Which solvable potential comes closest to an attractive power law in five dimensions?

In the continuum in five dimensions, H = −∇² + V(r) (ħ = 1, mass ½), with V(r) = −1/r^(1/3). With n radial nodes, bound the levels (n = 0, ℓ = 1), (n = 1, ℓ = 0), (n = 0, ℓ = 2) and (n = 1, ℓ = 1) by pointwise comparison with solvable potentials. Errors, in brackets, are relative to the binding energy.

Bounds are rounded outwards (lower ones down, upper ones up); bounds on U − W may have an extra margin. Errors and the gap come from the printed numbers.

Let U be V plus the centrifugal term. If U − W ≥ c everywhere, min–max puts each level above c plus W's level, and U − W ≤ c puts it below. Each c is proved in interval arithmetic, for rounded parameters. Only some of the forms tried are listed. On each side the last is the best, leaving aside any that barely improves on a simpler one. Errors are measured from the middle of the node count's interval.

For n = 0, ℓ = 1, U = −1/r^(1/3) + 6/r², and a validated node count gives −0.368063 < E < −0.368062.
- The Coulomb form, W = s(s − 1)/r² − b/r, has the level −b²/(2n + 2s)². With s = 3 and b = 1.64: W = 6/r² − 1.64/r and U − W ≥ −0.30056, tightest at r ≈ 11. Adding −(1.64/6)² ≈ −0.07471 gives E ≥ −0.3753 (2.0%).
- The Pöschl–Teller form, W = α²s(s − 1)/sinh²(αr) − α²b(b + 1) sech²(αr), has the level −α²(b − s − 2n)² if b > s + 2n. With α = 0.075, s = 2.41 and b = 5.13: W = 0.0191143125/sinh²(0.075r) − 0.1768888125 sech²(0.075r) and U − W ≥ −0.32788, tightest at r ≈ 7.1 and 16. Adding −(0.075·2.72)² ≈ −0.04162 gives E ≥ −0.3695 (0.39%).
- From below, the search found no gain from moving s away from 3 in the Coulomb form.
- The oscillator form, W = s(s − 1)/r² + b²r², has the level b(4n + 2s + 1). With s = 3 and b = 0.02: W = 6/r² + 0.0004r² and U − W ≤ −0.4928, tightest at r ≈ 13. Adding 0.02·7 ≈ 0.1400 gives E ≤ −0.352 (4.4%).
- The trigonometric Rosen–Morse form, W = s(s − 1)α²/sin²(αr) − bα cot(αr), has the level −b²/(2n + 2s)² + α²(n + s)² inside a wall at π/α. With α = 0.052, s = 3.5 and b = 1.91: W = 0.02366/sin²(0.052r) − 0.09932 cot(0.052r) and U − W ≤ −0.326233, tightest at r ≈ 7.3 and 16. Adding 0.182² − (1.91/7)² ≈ −0.041327 gives E ≤ −0.36756 (0.14%).
The gap is 0.53%. This is how far the two best curves lie from U:
r | 5.4 | 8.3 | 12 | 17 | 22
probability inside r | 2% | 15% | 49% | 86% | 98%
Pöschl–Teller, below | 0.00406 | 0.00047 | 0.00075 | 0.00024 | 0.00463
trigonometric Rosen–Morse, above | 0.00172 | 0.00013 | 0.00024 | 0.00005 | 0.00164

For n = 1, ℓ = 0, U = −1/r^(1/3) + 2/r², and a validated node count gives −0.35331 < E < −0.35330.
- Coulomb, with s = 2 and b = 1.64: W = 2/r² − 1.64/r and U − W ≥ −0.3006, tightest at r ≈ 11. Adding −(1.64/6)² ≈ −0.0747 gives E ≥ −0.376 (6.4%).
- Pöschl–Teller, with α = 0.084, s = 1.49 and b = 5.36: W = 0.0051515856/sinh²(0.084r) − 0.2405362176 sech²(0.084r) and U − W ≥ −0.33399, tightest at r ≈ 3.9 and 18. Adding −(0.084·1.87)² ≈ −0.02467 gives E ≥ −0.3587 (1.5%).
- Oscillator, with s = 2 and b = 0.0141: W = 2/r² + 0.00019881r² and U − W ≤ −0.4459, tightest at r ≈ 18. Adding 0.0141·9 ≈ 0.1269 gives E ≤ −0.319 (9.7%).
- Trigonometric Rosen–Morse, with α = 0.059, s = 2.47 and b = 1.62: W = 0.0126391629/sin²(0.059r) − 0.09558 cot(0.059r) and U − W ≤ −0.33863, tightest at r ≈ 4.1 and 19. Adding 0.20473² − (1.62/6.94)² ≈ −0.01257 gives E ≤ −0.3512 (0.60%).

For n = 0, ℓ = 2, U = −1/r^(1/3) + 12/r², and a validated node count gives −0.329646 < E < −0.329645.
- Coulomb, with s = 4 and b = 2.06: W = 12/r² − 2.06/r and U − W ≥ −0.26818, tightest at r ≈ 15. Adding −(2.06/8)² ≈ −0.06631 gives E ≥ −0.3345 (1.5%).
- Pöschl–Teller, with α = 0.054, s = 3.23 and b = 6.75: W = 0.0210036564/sinh²(0.054r) − 0.15254325 sech²(0.054r) and U − W ≥ −0.294226, tightest at r ≈ 11 and 20. Adding −(0.054·3.52)² ≈ −0.036130 gives E ≥ −0.33036 (0.22%).
- Kratzer, with s = 9.29 and b = 10.4: W = 77.0141/r² − 10.4/r and U − W ≤ 0.0004, tightest at r ≈ 16. Adding −(10.4/18.58)² ≈ −0.3133 gives E ≤ −0.312 (5.4%).
- Oscillator, with s = 4 and b = 0.0143: W = 12/r² + 0.00020449r² and U − W ≤ −0.4477, tightest at r ≈ 18. Adding 0.0143·9 ≈ 0.1287 gives E ≤ −0.319 (3.2%).
- Trigonometric Rosen–Morse, with α = 0.037, s = 4.65 and b = 2.41: W = 0.0232353525/sin²(0.037r) − 0.08917 cot(0.037r) and U − W ≤ −0.291832, tightest at r ≈ 21. Adding 0.17205² − (2.41/9.3)² ≈ −0.037552 gives E ≤ −0.32938 (0.081%).

For n = 1, ℓ = 1, U = −1/r^(1/3) + 6/r², and a validated node count gives −0.319815 < E < −0.319814.
- Coulomb, with s = 3 and b = 2.06: W = 6/r² − 2.06/r and U − W ≥ −0.2682, tightest at r ≈ 15. Adding −(2.06/8)² ≈ −0.0663 gives E ≥ −0.335 (4.7%).
- Pöschl–Teller, with α = 0.057, s = 2.29 and b = 7.14: W = 0.0095978709/sinh²(0.057r) − 0.1888305804 sech²(0.057r) and U − W ≥ −0.29593, tightest at r ≈ 6.9 and 24. Adding −(0.057·2.85)² ≈ −0.02639 gives E ≥ −0.3224 (0.81%).
- Oscillator, with s = 3 and b = 0.0106: W = 6/r² + 0.00011236r² and U − W ≤ −0.411, tightest at r ≈ 23. Adding 0.0106·11 ≈ 0.1166 gives E ≤ −0.294 (8.1%).
- Trigonometric Rosen–Morse, with α = 0.041, s = 3.62 and b = 2.15: W = 0.0159432764/sin²(0.041r) − 0.08815 cot(0.041r) and U − W ≤ −0.300604, tightest at r ≈ 7.1 and 24. Adding 0.18942² − (2.15/9.24)² ≈ −0.018262 gives E ≤ −0.31886 (0.30%).

By these comparisons, the step from (n = 0, ℓ = 1) up to (n = 1, ℓ = 0) is between 0.0088 and 0.0183, which proves their order.